Lower bounds from smaller clusters, for charges (−2, −2, +2, +3) of masses (5, 5, 3, 1)

Four point charges move in continuous three-dimensional space, with H = Σ pᵢ²/2mᵢ + Σᵢ<ⱼ qᵢqⱼ/rᵢⱼ and ħ = 1. Particles 1 to 4 have charges −2, −2, +2, +3 and masses 5, 5, 3, 1. E is the bottom of the spectrum, at zero total momentum, with identical particles symmetric in space. Labels such as 13 name groups of particles. Bound E by splitting H.

Bounds are rounded outwards (lower ones down, upper ones up), with each ν in the sums over pairs rounded down. Gaps, and percentages of them, come from the printed numbers.

If H is split into pieces, E is at least the sum of their ground energies. An attraction −g/r with kinetic energy νk²/2, where the momentum k is conjugate to the separation, has the ground energy −g²/(2ν). An isolated pair has ν = 1/mᵢ + 1/mⱼ:
attracting pairs | g | ν | energy alone
13, 23 | 4 | 8/15 | −15
14, 24 | 6 | 1.2 | −15

Drop the repulsions (12, 34) and divide each particle's kinetic energy equally among its attractions. Rounded down, the pairs get ν₁₃ = ν₂₃ = 4/15; ν₁₄ = ν₂₄ = 0.6, so E ≥ −½[2 × 16/(4/15) + 2 × 36/0.6] = −120.00. Better, particle 1 gives 0.9 to 13 and 0.1 to 14; 2 gives 0.9 to 23 and 0.1 to 24; 3 gives 0.5 to 13 and 0.5 to 23; 4 gives 0.5 to 14 and 0.5 to 24. Then ν₁₃ = ν₂₃ = 0.3466; ν₁₄ = ν₂₄ = 0.52, and E ≥ −½[2 × 16/0.3466 + 2 × 36/0.52] ≥ −115.40.

At zero total momentum p₁ can be eliminated, and any combination Σcₙpₙ with cⱼ − cᵢ = 1 (and c₁ = 0) is conjugate to the separation of i and j. A semidefinite program picks
k₁₃ = 0.54p₂ + p₃ + 0.34p₄, ν₁₃ = 0.401
k₁₄ = 0.32p₂ + 0.21p₃ + p₄, ν₁₄ = 0.776
k₂₃ = −0.54p₂ + 0.46p₃ − 0.2p₄, ν₂₃ = 0.401
k₂₄ = −0.32p₂ − 0.12p₃ + 0.68p₄, ν₂₄ = 0.776
To three decimals, Σνk² is 0.393p₂² + 0.531p₃² + 1.197p₄² + 0.398p₂·p₃ + 0.393p₂·p₄ + 0.398p₃·p₄, and twice the kinetic energy is 0.4p₂² + 0.533p₃² + 1.2p₄² + 0.4p₂·p₃ + 0.4p₂·p₄ + 0.4p₃·p₄. Unrounded, the latter minus the former is positive semidefinite. So E ≥ −½[2 × 16/0.401 + 2 × 36/0.776] ≥ −86.30.

A triple can also keep part of a repulsion. Each takes a positive part of the kinetic form, which fixes its three ν (rounded here, with their shares of the isolated values; the rest of each is spent in triples that lack that pair). Its energy is at least inf (hφ)/φ for its Hamiltonian h and any φ > 0 (Barta). Here log φ is a polynomial of 255 terms in compactified distances, and Bernstein expansions verify the infimum. With optimized shares:
134 (and likewise 234): potential −2.44/r₁₃ − 2.94/r₁₄ + 3/r₃₄, with ν₁₃ = 0.2954 (55%), ν₁₄ = 0.4211 (35%), ν₃₄ = 0.1259 (9.4%). Its pair 14 alone would have −10.26, and the triple is above −10.351.
123: potential −1.56/r₁₃ − 1.56/r₂₃ + 1.72/r₁₂, with ν₁₃ = 0.2078 (39%), ν₂₃ = 0.2078 (39%), ν₁₂ = 0.0099 (2.5%). Its pair 13 alone would have −5.856, and the triple is above −6.234.
124: potential −3.06/r₁₄ − 3.06/r₂₄ + 2.28/r₁₂, with ν₁₄ = 0.6890 (57%), ν₂₄ = 0.6890 (57%), ν₁₂ = 0.0107 (2.7%). Its pair 14 alone would have −6.795, and the triple is above −9.855.
So E ≥ −2 × 10.351 − 6.234 − 9.855 ≥ −36.80.

From above, 200 correlated Gaussians give E ≤ −31.34, in ball arithmetic. Relative to that energy:
pieces | E ≥ | gap | seconds
pairs, equal shares | −120.00 | 283% | –
pairs, tuned shares | −115.40 | 268% | –
pairs, mixed momenta | −86.30 | 175% | 0.02
triples | −36.80 | 17% | 68
Thus −36.80 ≤ E ≤ −31.34, from the row for triples. Triples close 90% of the gap that pairs leave.

The rest is uncertified. The triples' own trial energies add up to −36.55, so up to about 4.6% of their gap comes from bounding them, and the rest from the splitting. With the repulsions dropped, the best triples would give about −82.7. In the Gaussian state the repulsion is 12.7 (12) and 16.3 (34), or 53% of the pairs' gap of 54.96. Each triple's mean in that state exceeds its bound. The last column is the loss, relative to |E|, of the best splitting without that triple and its copies.
triple | mean | excess, over all copies | loss without it
134 (×2) | −8.679 | 3.344 | 63%
123 | −5.578 | 0.656 | 13%
124 | −8.408 | 1.447 | 28%

The relaxations' optimal ⟨1/r⟩, beside the Gaussian state's:
pairs | coupling | pairs' optimum | triples' optimum | Gaussians
12 | +4 | dropped | 2.8 | 3.18
13, 23 | −4 | 9.98 | 5.5 | 5.36
14, 24 | −6 | 7.73 | 4.3 | 4.07
34 | +6 | dropped | 1.8 | 2.72